He⁺, 5.4 bohr off the centre of a cavity of radius 6, m = 2: bounding the electron's mean position along the axis from both sides by a moment bootstrap

An electron moves at distance a from a nucleus A of charge 2, fixed on the z axis at z = −2.7. Its distance from the point B on that axis at z = 2.7 is b, and a hard wall confines it to b ≤ 6. E is the lowest level with angular momentum 2 about the z axis. In atomic units
  H = −∇²/2 + V, with V = −2/a.
Take it as known from a trial state that E ≤ 0.108511. The trial state's other means are not bounds, however. The task is to bound the electron's mean position along the axis in the exact state, without a basis set.

The configurations are |a − b| ≤ 5.4 ≤ a + b with b ≤ 6. Let c = (a² + b² − 29.16)/(2ab), the cosine of the angle between the directions to A and B. The lowest state is unique and has no nodes beyond those that its symmetry forces, so it is χ times a function of a and b, where χ = (x + iy)². As ∇²χ = 0, ∇²(χf) = χΔf, where Δf = ∇²f + 2∇χ·∇f/χ. Then
  |∇a|² = 1, |∇b|² = 1, ∇a·∇b = c, Δa = 6/a, Δb = 6/b.
The quantity to bound is the mean of O = 5a²/54 − 5b²/54. In the trial state, which comes from a large variational calculation, this mean is about 1.42 (computed).

Let ψ be the lowest state, ⟨X⟩ the mean of X with weight |ψ|², and g = ∇ ln(ψ/χ). For any function f, ⟨f(H − E)⟩ = 0, which after integrating by parts reads
  ⟨f|g|²/2 + f(V − E) − Δf/4⟩ = 0.
For any vector field Y, integrating by parts gives
  ⟨Y·g + div Y/2⟩ = 0,
where div includes the weight |χ|², so that div(h∇v) = ∇h·∇v + hΔv. Here Y and ∇f must stay bounded near the charges, have no jumps, and grow at most like a power, so that no boundary term is left. The bootstrap keeps a few of these identities, forgets that they come from a wave function, and allows any probability distribution of the configuration and of g that satisfies them. The bound is the most extreme mean of any allowed distribution. An identity that this distribution already satisfies can't improve it alone. One that it violates may not either, if other distributions tie with it. To prove a bound, add the identities with multipliers, so that f and Y become sums. Completing the square in g gives
  ⟨f(V − E) − Δf/4 + div Y/2 − |Y|²/(2f)⟩ ≤ 0, provided that f ≥ 0.
As f ≥ 0, this stays true with E raised to 0.108511. Call the function in these brackets U. Then if O + U ≥ C everywhere, ⟨O⟩ ≥ C, and if O − U ≤ C everywhere, ⟨O⟩ ≤ C. “Proved” means that this was verified rigorously for all configurations by Bernstein subdivision. Proved bounds are rounded outwards. Limits are for ε → 0⁺, and a vanishing probability can still add to a mean that is large there. The distributions are rounded, so they meet even the kept identities only to within about 3% of their terms.

Each round scans a list of 27 simple identities (26 for the upper bound) for single additions, taking each f with its matching Y. It also looks for groups, by adding all the identities up to some degree and, if they gain, dropping the least useful in turn. It sets aside additions that gain too little, are numerically doubtful, or would bring more than 6 new identities or 14 in all. Of the rest it keeps the one with the largest estimate of ln(old gap/new gap)/(n + 1), even if another has a better bound. Here n is the number of identities added, and the gap is to the trial state's mean of O. Any other additions shown are picked afterwards, and only if their bounds are worse and don't nearly tie. The tests on the distributions also come afterwards, and play no part in the choice.

First the lower bound. Start with (1), (2) and (3):
  (1) f = 1: ⟨|g|²⟩/2 − 2⟨1/a⟩ − E = 0.
  (2) Y = ∇a: ⟨∇a·g⟩ + 3⟨1/a⟩ = 0.
  (3) Y = ∇b: ⟨∇b·g⟩ + 3⟨1/b⟩ = 0.
With f = 0.6 and Y = 0.9∇a, ⟨O⟩ ≥ −3 is proved.
The allowed distribution with the smallest ⟨O⟩ is about this one (computed), which no wave function has:
  probability 1 at a = 2.03, b = 6 (at the wall, on the side of A), with g = −1.5∇a
  probability 0.055ε at a = 5.4 + ε, b = ε (at B), with g = −1.5∇a

Round 1. Some of the candidate identities, tested on this distribution with E = 0.108511:
  (4) f = b³: ⟨b³|g|²⟩/2 − 6⟨b⟩ − 2⟨b³/a⟩ − E⟨b³⟩ = 0.
    Here the left side is 243 − 36 − 213 − 23 ≈ −29.
  (5) Y = b³∇b: ⟨b³∇b·g⟩ + 9⟨b²⟩/2 = 0.
    Here the left side is −146 + 162 ≈ 16.
  (6) Y = b²∇a: ⟨b²∇a·g⟩ + 3⟨b²/a⟩ + ⟨bc⟩ = 0.
    Here the left side is −54.0 + 53.2 + 2.7 ≈ 1.9.
  (7) Y = b³∇a: ⟨b³∇a·g⟩ + 3⟨b³/a⟩ + 3⟨b²c⟩/2 = 0.
    Here the left side is −324 + 319 + 24 ≈ 19.
  (8) Y = b∇a: ⟨b∇a·g⟩ + 3⟨b/a⟩ + ⟨c⟩/2 = 0.
    Here the left side is −9.00 + 8.87 + 0.22 ≈ 0.09.
  (9) Y = b∇b: ⟨b∇b·g⟩ + 7/2 = 0.
    Here the left side is −4.05 + 3.50 ≈ −0.55.
  (10) f = b: ⟨b|g|²⟩/2 − 3⟨1/b⟩/2 − 2⟨b/a⟩ − E⟨b⟩ = 0.
    Here the left side is 6.75 − 0.33 − 5.91 − 0.65 ≈ −0.14.
Adding identities to those kept so far would give (computed):
  (6): ⟨O⟩ ≥ −2.8
  (8): ⟨O⟩ ≥ −2.8
  (9): no gain (meaning under about 1% of what is left to gain)
  (8), (9) and (10): ⟨O⟩ ≥ −2.3
  (4), (5) and (7): ⟨O⟩ ≥ −1.8
Keep (4), (5) and (7). Leaving one of them out would give, for example (computed):
  (4) and (5) alone: ⟨O⟩ ≥ −2.6
  (4) and (7) alone: ⟨O⟩ ≥ −1.9
With f = 19 − 0.08b³ and Y = (13 − 0.05b³)∇a + (2 − 0.006b³)∇b, ⟨O⟩ ≥ −2 is proved.
One more round was tried, but did not end in a better proved bound.

Now the upper bound. Start with (1), (2) and (3).
These alone give nothing beyond the range of O itself (computed).

Round 1. Some of the candidate identities:
  (11) Y = a∇a: ⟨a∇a·g⟩ + 7/2 = 0.
  (12) Y = a∇b: ⟨a∇b·g⟩ + 3⟨a/b⟩ + ⟨c⟩/2 = 0.
  (13) f = a: ⟨a|g|²⟩/2 − 3⟨1/a⟩/2 − 2 − E⟨a⟩ = 0.
Adding identities to those kept so far would give (computed):
  (10) and (11): ⟨O⟩ ≤ 6.5
  (9): no gain
  (8): no gain
  (12): no gain
  (11), (12) and (13): ⟨O⟩ ≤ 7.1
Keep (10) and (11). Leaving one of them out would give, for example (computed):
  (10) alone: ⟨O⟩ ≤ 8.3
  (11) alone: ⟨O⟩ ≤ 8.0
With f = 53.4 − 8b and Y = (10.2 − 1.6a)∇a + 10∇b, ⟨O⟩ ≤ 6.6 is proved.

Round 2. Some of the candidate identities:
  (14) Y = ab∇b: ⟨ab∇b·g⟩ + 7⟨a⟩/2 + ⟨bc⟩/2 = 0.
  (15) Y = ab²∇a: ⟨ab²∇a·g⟩ + 7⟨b²⟩/2 + ⟨abc⟩ = 0.
Adding identities to those kept so far would give (computed):
  (8): no gain
  (14): ⟨O⟩ ≤ 5.8
  (9): ⟨O⟩ ≤ 6.2
  (15): ⟨O⟩ ≤ 5.1
  (12) and (13): ⟨O⟩ ≤ 6.1
Keep (15). With f = 25.4 − 3b and Y = (8.2 − 3a + 0.05ab²)∇a + 11∇b, ⟨O⟩ ≤ 5.3 is proved.
One more round was tried, but did not end in a better proved bound.

Together, −2 ≤ ⟨O⟩ ≤ 5.3.